A ferromagnet with one antiferromagnetic bond on a hexagon

For spins ½, Dᵢⱼ = 1/4 − Sᵢ·Sⱼ projects a pair on its singlet. Up to which K is the polarized state, of energy 0, a ground state?
  (a) H = D₁₆ + D₂₃ + D₃₄ + D₄₅ + D₅₆ − K·D₁₂
  (b) H = 4D₁₂ + D₁₆ + 4D₃₄ + 4D₄₅ + 4D₅₆ − K·D₂₃
  (c) H = 4D₁₂ + 3D₂₃ + 4D₃₄ + 3D₄₅ + 4D₅₆ − K·D₁₆
  (d) H = 4D₁₂ + 3D₁₆ + 4D₂₃ + 3D₃₄ + D₄₅ − K·D₅₆

Bounds are rounded outwards (lower ones down, upper ones up).

(a) By the octopus inequality of Caputo, Liggett and Richthammer, a star of positive couplings obeys Σᵢ JᵢDₖᵢ ≥ Σ JᵢJⱼDᵢⱼ/ΣJ, summed over the pairs of its ends, just as a star of conductances equals a mesh. Remove sites 3, 4, 5 and 6 in turn:
  D₂₃ + D₃₄ ≥ (1/2)D₂₄
  (1/2)D₂₄ + D₄₅ ≥ (1/3)D₂₅
  (1/3)D₂₅ + D₅₆ ≥ (1/4)D₂₆
  D₁₆ + (1/4)D₂₆ ≥ (1/5)D₁₂
So H ≥ (1/5 − K)D₁₂, whatever the number of flipped spins.

One flipped spin with amplitudes cᵢ has 2⟨ψ|Dᵢⱼ|ψ⟩ = (cᵢ − cⱼ)². Take the network's voltages, in reverse order: c₁ = 5, c₂ = 0,
  c₆ = (4c₁ + c₂)/5 = 4
  c₅ = (3c₆ + c₂)/4 = 3
  c₄ = (2c₅ + c₂)/3 = 2
  c₃ = (c₂ + c₄)/2 = 1
Then 2⟨ψ|H|ψ⟩ = 1² + 1² + 1² + 1² + 1² − 5²K = 5 − 25K. The threshold is exactly K = 1/5 = 0.2.

Subtracting the mean of c leaves this unchanged, and makes the squared norm 55 − 15²/6 = 35/2. At K = 1, then, the ground-state energy is at least 1/5 − 1 = −4/5 = −0.8 and at most (5 − 25)/(2·(35/2)) = −4/7 ≤ −0.5714. Numerically (uncertified) it is −0.662.

(b) Remove sites 1, 4, 5 and 6 in turn:
  4D₁₂ + D₁₆ ≥ (4/5)D₂₆
  4D₃₄ + 4D₄₅ ≥ 2D₃₅
  2D₃₅ + 4D₅₆ ≥ (4/3)D₃₆
  (4/5)D₂₆ + (4/3)D₃₆ ≥ (1/2)D₂₃
So H ≥ (1/2 − K)D₂₃.

The voltages are c₂ = 8, c₃ = 0,
  c₆ = (3c₂ + 5c₃)/8 = 3
  c₅ = (2c₆ + c₃)/3 = 2
  c₄ = (c₃ + c₅)/2 = 1
  c₁ = (4c₂ + c₆)/5 = 7
Then 2⟨ψ|H|ψ⟩ = 4·1² + 4² + 4·1² + 4·1² + 4·1² − 8²K = 32 − 64K. The threshold is exactly K = 1/2 = 0.5.

The squared norm becomes 127 − 21²/6 = 107/2. At K = 1, then, the ground-state energy is at least 1/2 − 1 = −1/2 = −0.5 and at most (32 − 64)/(2·(107/2)) = −32/107 ≤ −0.2990. Numerically it is −0.317.

(c) Remove sites 2, 3, 4 and 5 in turn:
  4D₁₂ + 3D₂₃ ≥ (12/7)D₁₃
  (12/7)D₁₃ + 4D₃₄ ≥ (6/5)D₁₄
  (6/5)D₁₄ + 3D₄₅ ≥ (6/7)D₁₅
  (6/7)D₁₅ + 4D₅₆ ≥ (12/17)D₁₆
So H ≥ (12/17 − K)D₁₆.

The voltages are c₁ = 17, c₆ = 0,
  c₅ = (14c₆ + 3c₁)/17 = 3
  c₄ = (5c₅ + 2c₁)/7 = 7
  c₃ = (7c₄ + 3c₁)/10 = 10
  c₂ = (4c₁ + 3c₃)/7 = 14
Then 2⟨ψ|H|ψ⟩ = 4·3² + 3·4² + 4·3² + 3·4² + 4·3² − 17²K = 204 − 289K. The threshold is exactly K = 12/17 ≈ 0.7059.

The squared norm becomes 643 − 51²/6 = 419/2. At K = 1, then, the ground-state energy is at least 12/17 − 1 = −5/17 ≥ −0.2942 and at most (204 − 289)/(2·(419/2)) = −85/419 ≤ −0.2028. Numerically it is −0.207.

(d) Remove sites 1, 2, 3 and 4 in turn:
  4D₁₂ + 3D₁₆ ≥ (12/7)D₂₆
  4D₂₃ + (12/7)D₂₆ ≥ (6/5)D₃₆
  3D₃₄ + (6/5)D₃₆ ≥ (6/7)D₄₆
  D₄₅ + (6/7)D₄₆ ≥ (6/13)D₅₆
So H ≥ (6/13 − K)D₅₆.

The voltages are c₅ = 26, c₆ = 0,
  c₄ = (7c₅ + 6c₆)/13 = 14
  c₃ = (5c₄ + 2c₆)/7 = 10
  c₂ = (7c₃ + 3c₆)/10 = 7
  c₁ = (4c₂ + 3c₆)/7 = 4
Then 2⟨ψ|H|ψ⟩ = 4·3² + 3·4² + 4·3² + 3·4² + 12² − 26²K = 312 − 676K. The threshold is exactly K = 6/13 ≈ 0.4615.

The squared norm becomes 1037 − 61²/6 = 2501/6. At K = 1, then, the ground-state energy is at least 6/13 − 1 = −7/13 ≥ −0.5385 and at most (312 − 676)/(2·(2501/6)) = −1092/2501 ≤ −0.4366. Numerically it is −0.452.